14 bosons in a tilted double well with repulsion: bounds from sums of squares

14 bosons share two modes, with hopping 25, energy offset 1.5 and on-site interaction U = 1. S_z is half the population difference, and a constant is dropped. On the 15 states of S = 7, with [S_x, S_y] = iS_z,
H = S_z² − 50 S_x + 1.5 S_z.
Bound the lowest eigenvalue E.

Bounds are rounded outwards (lower ones down, upper ones up). Gaps and percentages come from the printed numbers, unless stated otherwise.

A coherent state along the unit vector n has ⟨S_x²⟩ = 45.5 n_x² + 3.5, so ⟨H⟩ = 45.5 n_z² − 350 n_x + 10.5 n_z + 3.5. At n = (√0.999424, 0, −0.024), E ≤ −346.624. At the unrounded minimum the curvatures of ⟨H⟩/S are 50.014 and 63.007, so harmonic fluctuations would lower its −346.6250 by (√63.007 − √50.014)²/4, to −346.8123 (uncertified). With m the projection on the unrounded best n, the states m = 6 and 5 lie 56.5 and 112 above m = 7, and |⟨7|H|5⟩| ≈ 4.77. Mixing m ≥ 5 gives E ≤ −346.8274 and m ≥ 3 gives E ≤ −346.8282.

Berezin–Lieb. H is an integral over coherent-state projectors, which resolve the identity, of a function found by S_x → 8 n_x and S_x² → 8·8.5 n_x² − 4. So E is at least that function's minimum on the sphere. The function is 68 n_z² − 400 n_x + 12 n_z − 4. Adding 199.92 (n² − 1) and completing squares, E ≥ −4 − 199.92 − 200²/199.92 − 6²/267.92 ≥ −404.135.

Real squares. Adding 3.34 times the Casimir S_x² + S_y² + S_z² = 56 gives H + 187.04 = 3.34 S_x² + 3.34 S_y² + 4.34 S_z² − 50 S_x + 1.5 S_z. Completing each square, E ≥ −187.04 − 25²/3.34 − 0.75²/4.34 ≥ −374.296. Equality would need the sharp values S_x ≈ 7.49, S_y = 0 and S_z ≈ −0.173, against ΔS_y ΔS_z ≥ |⟨S_x⟩|/2 ≈ 3.745.

Complex squares are positive too, and bring in the commutators:
A = 3.304 S_x − 0.07 iS_y − 23.115, A†A = 10.916416 S_x² + 0.0049 S_y² − 152.74392 S_x + 0.23128 S_z + 534.303225,
B = 4.304 S_z − 3.77 iS_y + 0.715, B†B = 14.2129 S_y² + 18.524416 S_z² − 16.22608 S_x + 6.15472 S_z + 0.511225.
With 3.304 times the Casimir,
H + 185.024 = 3.304 S_x² + 3.304 S_y² + 4.304 S_z² − 50 S_x + 1.5 S_z = A†A/3.304 + B†B/4.304 + r S_y² − 23.115²/3.304 − 0.715²/4.304,
where r = 3.304 − 0.07²/3.304 − 3.77²/4.304 ≈ 0.00026 > 0. So E ≥ −185.024 − 23.115²/3.304 − 0.715²/4.304 ≥ −346.857.

Diagonalization gives E ≤ −346.828288, which is about 0.203 below the best coherent state's −346.6250. Gaps are shares of that 0.203. The ground state's unrounded moments give ⟨A†A/3.304⟩ ≈ 0.024, ⟨B†B/4.304⟩ ≈ 0.0034 and ⟨r S_y²⟩ ≈ 0.0010. The harmonic estimate is too high by 7.9%. The best sums of squares of polynomials of degree d in the spin give these bounds, beside the (uncertified) moments of their dual solutions. Each row has its own certificate, which isn't printed, so d = 1 can beat the rounded squares above.
d | operators | E ≥ | gap | ⟨S_x²⟩ | ⟨S_y²⟩ | ⟨S_z²⟩ | ⟨S_x⟩ | ⟨S_z⟩ | time
1 | 4 | −346.855763 | 14% | 48.92 | 3.99 | 3.09 | 6.99 | −0.17 | 30 ms
2 | 9 | −346.828289 | 0.00049% | 48.93 | 3.93 | 3.14 | 6.99 | −0.17 | 60 ms
exact | – | −346.828289 | – | 48.93 | 3.93 | 3.14 | 6.99 | −0.17 | –

For other spins, with the linear terms multiplied by S/7, the energy, that scale and each method's gap are below. The row S = 7 uses the figures above, and the others unrounded ones.
S | E ≤ | scale | Berezin–Lieb | real squares | d = 1 | d = 2
7/2 | −85.877 | 0.0954 | 30303% | 14017% | 29% | ≤0.01%
7 | −346.828 | 0.203 | 28230% | 13531% | 14% | 0.00049%
14 | −1393.914 | 0.419 | 27242% | 13305% | 6.5% | ≤0.01%
28 | −5588.826 | 0.850 | 26794% | 13214% | 3.2% | ≤0.01%